Quantum energy of a crystal with the Lieb structure at T = 1/4

An infinite planar crystal has lattice vectors (2, 0) and (0, 2), with A of mass 2 at (0, 0) and B of mass 1 at (1, 0), (0, 1). Each pair along a unit vector n has energy ½κ(n·(u − u′))² in its in-plane displacements, with κ = 4 at distance 1 and κ = 1 at distance √2. With ħ and Boltzmann's constant 1, bound W, the excess of the quantum over the classical mean energy per mode.

Bounds are rounded outwards (lower ones down, upper ones up), and the gaps between them come from the printed numbers.

W is the mean of g = T(y coth y − 1), y = 2√x, over the eigenvalues x = ω² of D, the matrix of force constants with each row divided by the mass of its site. As a sum of 2Tx/(x + ν²) over Matsubara frequencies ν, g(x) has derivatives of alternating sign. Since (a − b)² ≤ 2a² + 2b² for each spring, x is at most twice the highest ω² of one atom with the rest clamped, so x ≤ 20.

Site A has four springs of 4 to mass 1, so its own block of D has eigenvalues 4, 4 and it adds to tr D² 2×4² + 4×8 = 64.
Each of the two sites B has two springs of 4 to mass 2 and four springs of 1 to mass 1, so its own block of D has eigenvalues 2, 10 and it adds to tr D² 2² + 10² + 2×8 + 4×1 = 124.

For k = 0, 1, …, the moments mₖ = ⟨xᵏ⟩ begin 1, 16/3, 52, 1816/3, 7428, 279016/3, 1177320, 15017488. The means of (20 − x)xᵏ begin 44/3, 164/3, 1304/3, 14036/3, 166664/3, 2048360/3.

A Gauss, Radau or Lobatto rule replaces the spectrum by a few weighted nodes with the same moments up to order K, fixing none, one or both ends of x's range as nodes. The others are the roots of a polynomial that is orthogonal under the weight which vanishes at those ends. The rule integrates a Hermite interpolant of g, whose remainder has one sign, so rules with a node at 0 give lower bounds and the others upper bounds.
K = 1: Lobatto gives (11/15) g(0) + (4/15) g(20), so W ≥ 0.529.
   Gauss gives g(16/3), so W ≤ 0.905.
K = 2: Radau gives (53/117) g(0) + (64/117) g(39/4), so W ≥ 0.717.
   Radau gives (484/537) g(41/11) + (53/537) g(20) ≈ 0.6455 + 0.1960, so W ≤ 0.842.
K = 3: Lobatto gives (127/326) g(0) + 0.57062 g(326/41) + (59/1482) g(20) ≈ 0 + 0.66188 + 0.07907, so W ≥ 0.740.
   Gauss, from the roots of 53x² − 738x + 1180, gives 0.6591 g(1.843) + 0.3409 g(12.08) ≈ 0.287 + 0.507, so W ≤ 0.794.
K = 4: Radau, from the roots of 295x² − 4578x + 11153, gives 0.1862 g(0) + 0.5105 g(3.026) + 0.3033 g(12.49) ≈ 0 + 0.317 + 0.460, so W ≥ 0.777.
   Radau, from the roots of 635x² − 8411x + 12531, gives 0.63733 g(1.711) + 0.35563 g(11.53) + 0.0070423 g(20) ≈ 0.262 + 0.515 + 0.014, so W ≤ 0.791.
K = 5: Lobatto, from the roots of 4177x² − 62708x + 141115, gives 0.1620 g(0) + 0.5212011 g(2.756461) + 0.3149674 g(12.25623) + 0.0018175 g(20) ≈ 0 + 0.303496 + 0.472592 + 0.003610, so W ≥ 0.7796.
   Gauss, from the roots of 2077x³ − 40428x² + 192647x − 182472, gives 0.50992 g(1.2577) + 0.21308 g(5.4953) + 0.276997 g(12.7117) ≈ 0.16497 + 0.19652 + 0.42455, so W ≤ 0.7861.
K = 6: Radau, from the roots of 45618x³ − 1093867x² + 7426944x − 11793269, gives 0.1229 g(0) + 0.51671 g(2.2818) + 0.121684 g(8.75307) + 0.23866 g(12.944) ≈ 0 + 0.26294 + 0.14959 + 0.36966, so W ≥ 0.7821.
   Radau, from the roots of 342939x³ − 6231901x² + 25937002x − 21380937, gives 0.4509 g(1.095) + 0.2562 g(4.542) + 0.29221 g(12.535) + 0.0006460 g(20) ≈ 0.1305 + 0.2091 + 0.4442 + 0.0013, so W ≤ 0.7851.

Gaps are relative to the last row's midpoint, W ≈ 0.783, and some odd K are skipped.
K | W ≥ | W ≤ | gap/W
6 | 0.7821 | 0.7851 | 0.38%
7 | 0.7825 | 0.7838 | 0.17%
8 | 0.78323 | 0.78363 | 0.051%
10 | 0.783397 | 0.783483 | 0.011%
12 | 0.783427 | 0.783441 | 0.0018%
14 | 0.7834329 | 0.7834357 | 0.00036%
16 | 0.78343362 | 0.78343405 | 5.5×10⁻⁵%
These rules and 18 exact moments took 0.2 s. The Wigner–Kirkwood series begins 16/9 − 208/45 + 58112/2835 − 158464/1575 ≈ −82.96, with growing terms. At K = 8, knowing only x ≤ 40 gives W ≤ 0.78367, and having no ceiling W ≤ 0.78371, which multiply the gap by 1.1 and 1.2.

The derivatives of √x alternate too, so the K = 16 rules put the zero-point energy per mode at 1.0187 ≤ ⟨ω⟩/2 ≤ 1.0211.